Exactly solvable pieces for the spin-2 Heisenberg model on a bond-depleted simple cubic lattice, J = (1, 3/4, 3/4)

Spins 2 sit on an infinite simple cubic lattice with 2/9 of its bonds removed. Its 3D cell has three sites (A, B1, B2), and A(1,0,0) is A shifted by (1,0,0) cells. Each cell's seven bonds form three symmetry classes:
class 1, J₁ = 1: A–A(1,0,0) (making chains)
class 2, J₂ = 3/4: A–B1, A–B1(0,1,0), A–B2(0,0,−1), A–B2(0,−1,−1) (making one-dimensional strands)
class 3, J₃ = 3/4: B1–B2, B1–B2(0,−1,0) (making chains)
H = Σ J Sᵢ·Sⱼ counts each bond once, with ħ = 1. Bound the ground-state energy per site, e.

Decimal bounds are rounded outwards (lower ones down, upper ones up). Gaps and percentages come from the printed numbers.

Let cₖ be the mean of ⟨S·S⟩ over class k. The classes have 1/3, 4/3 and 2/3 bonds per site, so e = (1/3)c₁ + c₂ + (1/2)c₃. An operator inequality on a small piece, averaged over its symmetry copies, constrains c₁, c₂ and c₃ in any state. Minimizing e under such constraints gives a lower bound. A piece's sites are numbered as listed, and a sum of spins shares its letter with its quantum number.

Single bonds allow −6 ≤ c₁, c₂, c₃ ≤ 4, so e ≥ −11, with the optimum c = (−6, −6, −6).

Stars.
(a) On the four-arm star {A, B1, A(1,0,0), A(−1,0,0), B1(0,1,0)}, K = S₂+S₃+S₄+S₅ and T = S₁+K give S₁·K = (1/2)T(T+1) − (1/2)K(K+1) − 3, with minimum −18 at (K, T) = (8, 6) (next −16 at (7, 5), then −14 at (6, 4)). Its bonds 1–3, 1–4 (class 1) and 1–2, 1–5 (class 2) give 2c₁ + 2c₂ ≥ −18, which the last optimum's −24 violates.
(b) The four-arm star {B1, A, B2, A(0,−1,0), B2(0,−1,0)} has the levels of (a). Its bonds 1–2, 1–4 (class 2) and 1–3, 1–5 (class 3) give 2c₂ + 2c₃ ≥ −18, which the last optimum's −24 violates.
(c) On the six-arm star {A, B1, A(1,0,0), A(−1,0,0), B1(0,1,0), B2(0,0,−1), B2(0,−1,−1)}, K = S₂+…+S₇ and T = S₁+K give S₁·K = (1/2)T(T+1) − (1/2)K(K+1) − 3, with minimum −26 at (K, T) = (12, 10) (next −24 at (11, 9), then −22 at (10, 8)). Its bonds 1–3, 1–4 (class 1) and 1–2, 1–5, 1–6, 1–7 (class 2) give 2c₁ + 4c₂ ≥ −26, which the last optimum's −36 violates.
By (a), (b) and (c), e = (1/12)(2c₁ + 2c₂) + (1/4)(2c₂ + 2c₃) + (1/12)(2c₁ + 4c₂) ≥ −3/2 − 9/2 − 13/6 = −49/6, now at c = (−5, −4, −5).

Complete multipartite pieces.
(d) On the square {A, B2, B1, B1(0,1,0)} (opposite corners first), K = S₁+S₂, L = S₃+S₄ and T = K+L give K·L = (1/2)T(T+1) − (1/2)L(L+1) − (1/2)K(K+1), with minimum −20 at (K, L, T) = (4, 4, 0) (next −19 at (4, 4, 1)). Its bonds 1–3, 1–4 (class 2) and 2–3, 2–4 (class 3) give 2c₂ + 2c₃ ≥ −20, which the last optimum's −18 satisfies.
They gain nothing, as c = (−5, −4, −5) still satisfies both inequalities kept for these pieces. The other is 4c₂ ≥ −20, from equal weights on the square {A, A(0,1,0), B1(0,1,0), B2(0,0,−1)} (opposite corners first).

Trial states give upper bounds.
Put B1 down and A and B2 up, reversing with each step along the first or third axis. Then 1 of 1, 4 of 4 and 2 of 2 bonds are antiparallel, so c = (−4, −4, −4) and e ≤ −22/3 < −7.3333.
On each antiparallel bond, with i up and j down, now apply exp(−2iθ SˣᵢSʸⱼ), and write s = sin θ, u = cos θ. These gates commute, and a partner of spin S shortens a site's mean spin by u^(2S). Summing 2S over a site's partners gives m = 24 (A) and 16 (B1, B2). With g = uᵐ⁻¹, a gated bond's ⟨S·S⟩ is multiplied by gᵢgⱼ + s(gᵢ + gⱼ):
  c₁ = −4u⁴⁶ − 8su²³
  c₂ = −4u³⁸ − 4su¹⁵ − 4su²³
  c₃ = −4u³⁰ − 8su¹⁵
At s = 0.05, c ≈ (−4.16487, −4.20482, −4.24516) and e ≤ −7.7156.

Each row keeps the pieces above it, except in the last column. Gaps run from the exact fractions above to the −7.7156 of the gated state, relative to its magnitude.
pieces added | inequalities kept for these pieces (the strongest for each left side) | e ≥ | gap | e ≥ from these and single bonds
single bonds | 6 | −11.0000 | 43% | −11.0000
stars | 10 | −8.1667 | 5.8% | −8.1667
complete multipartite pieces | 2 | −8.1667 | 5.8% | −9.5000
The last column also rests on:
  for complete multipartite pieces, e = (1/3)c₁ + (1/4)(2c₂ + 2c₃) + (1/8)(4c₂) ≥ −2 − 5 − 5/2 = −19/2
Of the inequalities kept in all rows together, seven aren't printed above, as no bound in the table needs them.

So −8.1667 ≤ e ≤ −7.7156. The gated state leaves slack 1.2606 in (a), 1.1000 in (b) and 0.8510 in (c). Multiplied by 1/12, 1/4 and 1/12, that is 23%, 61% and 16% of the gap of 0.4511. With e ≤ −7.7156, single bonds and the lettered inequalities force c₁ ≤ −0.646; c₂ ≤ −2.715; c₃ ≤ −2.764.

Varying J₂ alone also uses:
  2c₁ ≥ −10, from equal weights on the two-arm star {A, A(1,0,0), A(−1,0,0)}
  2c₃ ≥ −10, from equal weights on the two-arm star {B1, B2, B2(0,−1,0)}
  4c₂ ≥ −18, from equal weights on the four-arm star {A, B1, B1(0,1,0), B2(0,0,−1), B2(0,−1,−1)}
The bound is then a broken line:
J₂ | optimal c | e ≥
0 to 7/8 | (−5, −4, −5) | −25/6 − (16/3)J₂
7/8 to 2 | (−4, −9/2, −9/2) | −43/12 − 6J₂